Magnetization curves of an Ising model on the square bilayer, with J₁, J₁′, J₂, J₂′ and J₃

The infinite square bilayer consists of the integer points (x, y, z) with z = 0 or 1, with metric R² = x² + y² + z². Each site has a spin σ = ±1, and H = Σ J σᵢσⱼ, counting each pair once, with couplings labelled by symmetry class.

class | R² | example | pairs per site
1 | 1 | (0,0,0) to (1,0,0), Δz = 0 | 2
1′ | 1 | (0,0,0) to (0,0,1), Δz = ±1 | 1/2
2 | 2 | (0,0,0) to (1,0,1), Δz = ±1 | 2
2′ | 2 | (0,0,0) to (1,1,0), Δz = 0 | 2
3 | 3 | (0,0,0) to (1,1,1) | 2

Bound the least energy per site E₀ at each magnetization M from 0 to 1, for (J₁, J₁′, J₂, J₂′, J₃) = (12, −10, −2, 5, 1), (4, 2, −1, 2, 1), (5, 5, 2, 1, 1), (6, 5, 1, 2, 2) and (4, 3, 4, 2, 2).

With spatial averages M = ⟨σ⟩ and C = ⟨σᵢσⱼ⟩, the energy per site is E = 2J₁C₁ + (1/2)J₁′C₁′ + 2J₂C₂ + 2J₂′C₂′ + 2J₃C₃. An inequality that holds in every state of a small cluster can be averaged over all the cluster's symmetry images. That makes it a linear constraint on these moments in any configuration, periodic or not. Below, a, b, c, … are the values on a cluster's sites, in order, and brackets give the classes of their pairs. Coexisting domains of two structures attain the chord between their points (M, E). Kanamori's method proves a chord to be E₀ by writing E minus the chord as a sum of nonnegative terms.

For (12, −10, −2, 5, 1), E = 24C₁ − 5C₁′ − 4C₂ + 10C₂′ + 2C₃. A search of periodic cells suggests these structures, with moments (M, C₁, C₁′, C₂, C₂′, C₃):
I: σ = −1 only where y ≡ 0 mod 2 (4-site cell); (0, 0, 1, 0, −1, −1); E = −17
II: σ = −1 only at (0,0,0), (0,0,1), with periods (2,0,0), (0,2,0) (8-site cell); (1/2, 0, 1, 0, 0, 0); E = −5
III: σ = +1 everywhere; (1, 1, 1, 1, 1, 1); E = 27

On the pair a (0,0,0), b (1,1,1) [in class 3], L₁ = ⟨(1−a)(1−b)⟩ = 1 − 2M + C₃ ≥ 0.
On the right triangle a (0,0,0), b (1,0,0), c (0,0,1) [ab in class 1; ac in 1′; bc in 2], ⟨(a+b−c)²⟩ = 3 + 2C₁ − 2C₁′ − 2C₂ ≥ 1, as the sum is odd, so L₂ = 1 + C₁ − C₁′ − C₂ ≥ 0.
On the square a (0,0,0), b (1,0,0), c (0,1,0), d (1,1,0) [ab, ac, bd, cd in 1; ad, bc in 2′], ⟨(a+b+c+d−1)²⟩ = 5 − 8M + 8C₁ + 4C₂′ ≥ 1, so L₃ = 1 − 2M + 2C₁ + C₂′ ≥ 0.
Chord I–II is exact, as E − (24M − 17) = 2L₁ + 4L₂ + 10L₃ + (1 − C₁′) ≥ 0.
On (0,0,0), (1,1,0) [in class 2′], L₄ = ⟨(1−a)(1−b)⟩ = 1 − 2M + C₂′ ≥ 0.
On (0,0,0), (1,0,0) [in class 1], L₅ = ⟨(1−a)(1−b)⟩ = 1 − 2M + C₁ ≥ 0.
Chord II–III is exact, as E − (64M − 37) = 2L₁ + 4L₂ + 10L₄ + 20L₅ + (1 − C₁′) ≥ 0.

So in a field, with energy E − hM, M = 0 for 0 < h < 24, M = 1/2 for 24 < h < 64 and M = 1 for h > 64. A linear program at fixed M also bounds E₀, starting from the range that the one-site moment leaves each term alone (Fréchet's inequalities). The table gives its bound at the M of I and II as larger clusters are admitted, and the worst gap there, relative to the 17 by which I beats a random arrangement with the same M, which has E = 0.

M | 0 | 1/2 | gap
each term alone (Fréchet) | −45 | −9 | 165%
plus L on ≤ 3 sites | −37 | −5 | 118%
plus L on ≤ 4 sites | −17 | −5 | 0

For (4, 2, −1, 2, 1), E = 8C₁ + C₁′ − 2C₂ + 4C₂′ + 2C₃. The candidates are:
IV: σ = −1 only where x + y + z ≡ 0 mod 2 (4-site cell); (0, −1, −1, 1, 1, −1); E = −9
V: σ = −1 only at (0,0,0), (0,1,1), with periods (2,0,0), (0,2,0) (8-site cell); (1/2, 0, 0, 1/2, 0, 0); E = −1
III: M = 1, E = 13

On (0,0,0), (0,0,1) [in class 1′], L₆ = ⟨(1−a)(1−b)⟩ = 1 − 2M + C₁′ ≥ 0.
On (1,0,0), (0,1,0), (0,0,1) [ac, bc in 2; ab in 2′], (a+b−c)² ≥ 1 gives L₇ = 1 − 2C₂ + C₂′ ≥ 0.
Chord IV–V is exact, as E − (16M − 9) = 2L₁ + 3L₃ + 2L₅ + L₆ + L₇ ≥ 0.
Chord V–III is exact, as E − (28M − 15) = 2L₁ + 3L₄ + 8L₅ + L₆ + L₇ ≥ 0.
So M = 0 for 0 < h < 16, M = 1/2 for 16 < h < 28 and M = 1 for h > 28. At M = 0 the linear program's bound, with Fréchet's inequalities always kept, drops from −9 to −15 without L₃. No other single L matters there.

For (5, 5, 2, 1, 1), E = 10C₁ + (5/2)C₁′ + 4C₂ + 2C₂′ + 2C₃. The candidates are:
IV: M = 0, E = −17/2
VI: σ = −1 only at (0,0,0), (1,0,1), (0,1,1), with periods (2,0,0), (0,2,0) (8-site cell); (1/4, −1/2, −1/2, 1/2, 1/2, −1/2); E = −17/4
VII: σ = −1 only at (0,0,0), with periods (1,1,0), (1,−1,0) (4-site cell); (1/2, 0, 0, 0, 1, 0); E = 2
VIII: σ = −1 only at (0,0,1), with periods (2,0,0), (0,2,0) (8-site cell); (3/4, 1/2, 1/2, 1/2, 1/2, 1/2); E = 41/4
III: M = 1, E = 41/2

On the rectangle a (0,0,0), b (0,1,0), c (1,0,1), d (1,1,1) [ab, cd in 1; ac, bd in 2; ad, bc in 3], ⟨(a+b+c+d−1)²⟩ = 5 − 8M + 4C₁ + 4C₂ + 4C₃ ≥ 1, so L₈ = 1 − 2M + C₁ + C₂ + C₃ ≥ 0.
On the square a (0,0,0), b (1,0,0), c (0,0,1), d (1,0,1) [ab, cd in 1; ac, bd in 1′; ad, bc in 2], ⟨(a+b+c+d−1)²⟩ = 5 − 8M + 4C₁ + 4C₁′ + 4C₂ ≥ 1, so L₉ = 1 − 2M + C₁ + C₁′ + C₂ ≥ 0.
Chord IV–VI is exact, as E − (17M − 17/2) = 2L₃ + 2L₅ + (1/2)L₆ + 2L₈ + 2L₉ ≥ 0.
On the cube a (0,0,0), b (1,0,0), c (0,1,0), d (1,1,0), e (0,0,1), f (1,0,1), g (0,1,1), k (1,1,1) [ab, ac, bd, cd, ef, eg, fk, gk in 1; ae, bf, cg, dk in 1′; af, ag, be, bk, ce, ck, df, dg in 2; ad, bc, ek, fg in 2′; ak, bg, cf, de in 3], ⟨(a+b+c+d+e+f+g+k−3)²⟩ = 17 − 48M + 16C₁ + 8C₁′ + 16C₂ + 8C₂′ + 8C₃ ≥ 1, so L₁₀ = 2 − 6M + 2C₁ + C₁′ + 2C₂ + C₂′ + C₃ ≥ 0.
Chord VI–VII is exact, as E − (25M − 21/2) = 6L₅ + (1/2)L₆ + 2L₁₀ ≥ 0.
On the sites of L₁₀, ⟨(a+b+c+d+e+f+g+k−5)²⟩ = 33 − 80M + 16C₁ + 8C₁′ + 16C₂ + 8C₂′ + 8C₃ ≥ 1, so L₁₁ = 4 − 10M + 2C₁ + C₁′ + 2C₂ + C₂′ + C₃ ≥ 0.
Chord VII–VIII is exact, as E − (33M − 29/2) = 6L₅ + (1/2)L₆ + 2L₁₁ ≥ 0.
On (0,0,0), (1,0,1) [in class 2], L₁₂ = ⟨(1−a)(1−b)⟩ = 1 − 2M + C₂ ≥ 0.
Chord VIII–III is exact, as E − (41M − 41/2) = 2L₁ + 2L₄ + 10L₅ + (5/2)L₆ + 4L₁₂ ≥ 0.
So M = 0 for 0 < h < 17, M = 1/4 for 17 < h < 25, M = 1/2 for 25 < h < 33, M = 3/4 for 33 < h < 41 and M = 1 for h > 41. At M = 0 the linear program's bound drops from −17/2 to −41/4 without L₃, −10 without L₈ and −21/2 without L₉. No other single L matters there.

For (6, 5, 1, 2, 2), E = 12C₁ + (5/2)C₁′ + 2C₂ + 4C₂′ + 4C₃. The candidates are:
IV: M = 0, E = −25/2
VI: M = 1/4, E = −25/4
V: M = 1/2, E = 1
VIII: M = 3/4, E = 49/4
III: M = 1, E = 49/2

Chord IV–VI is exact, as E − (25M − 25/2) = 2L₁ + 4L₃ + 2L₅ + (5/2)L₆ + 2L₈ ≥ 0.
Chord VI–V is exact, as E − (29M − 27/2) = 3L₁ + 3L₃ + 4L₅ + (3/2)L₆ + L₁₀ ≥ 0.
Chord V–VIII is exact, as E − (45M − 43/2) = 3L₁ + 3L₄ + 10L₅ + (3/2)L₆ + L₁₁ ≥ 0.
Chord VIII–III is exact, as E − (49M − 49/2) = 4L₁ + 4L₄ + 12L₅ + (5/2)L₆ + 2L₁₂ ≥ 0.
So M = 0 for 0 < h < 25, M = 1/4 for 25 < h < 29, M = 1/2 for 29 < h < 45, M = 3/4 for 45 < h < 49 and M = 1 for h > 49. At M = 0 the linear program's bound drops from −25/2 to −57/4 without L₃. No other single L matters there.

For (4, 3, 4, 2, 2), E = 8C₁ + (3/2)C₁′ + 8C₂ + 4C₂′ + 4C₃. The candidates are:
IX: σ = −1 only where x + y ≡ 0 mod 2 (4-site cell); (0, −1, 1, −1, 1, 1); E = −13/2
X: σ = −1 only at (0,0,0), (0,0,1), (0,1,1), with periods (2,0,0), (0,2,0) (8-site cell); (1/4, 0, 1/2, 0, −1/2, −1/2); E = −13/4
II: M = 1/2, E = 3/2
VIII: M = 3/4, E = 51/4
III: M = 1, E = 51/2

On the regular tetrahedron a (0,0,0), b (1,1,0), c (1,0,1), d (0,1,1) [ac, ad, bc, bd in 2; ab, cd in 2′], ⟨(a+b+c+d−1)²⟩ = 5 − 8M + 8C₂ + 4C₂′ ≥ 1, so L₁₃ = 1 − 2M + 2C₂ + C₂′ ≥ 0.
On the sites of L₁₀, ⟨(a+b+c+d+e+f+g+k−1)²⟩ = 9 − 16M + 16C₁ + 8C₁′ + 16C₂ + 8C₂′ + 8C₃ ≥ 1, so L₁₄ = 1 − 2M + 2C₁ + C₁′ + 2C₂ + C₂′ + C₃ ≥ 0.
Chord IX–X is exact, as E − (13M − 13/2) = (5/4)L₃ + (5/2)L₈ + (5/4)L₁₃ + (3/2)L₁₄ ≥ 0.
Chord X–II is exact, as E − (19M − 8) = (5/4)L₃ + (5/2)L₈ + (3/2)L₁₀ + (5/4)L₁₃ ≥ 0.
Chord II–VIII is exact, as E − (45M − 21) = (5/2)L₁ + (5/2)L₄ + 5L₅ + (3/2)L₁₁ + 5L₁₂ ≥ 0.
Chord VIII–III is exact, as E − (51M − 51/2) = 4L₁ + 4L₄ + 8L₅ + (3/2)L₆ + 8L₁₂ ≥ 0.
So M = 0 for 0 < h < 13, M = 1/4 for 13 < h < 19, M = 1/2 for 19 < h < 45, M = 3/4 for 45 < h < 51 and M = 1 for h > 51. At M = 0 the linear program's bound drops from −13/2 to −8 without L₁₄. No other single L matters there.

The searches whose results were kept took 0.08 s, with candidate clusters and inequalities already listed.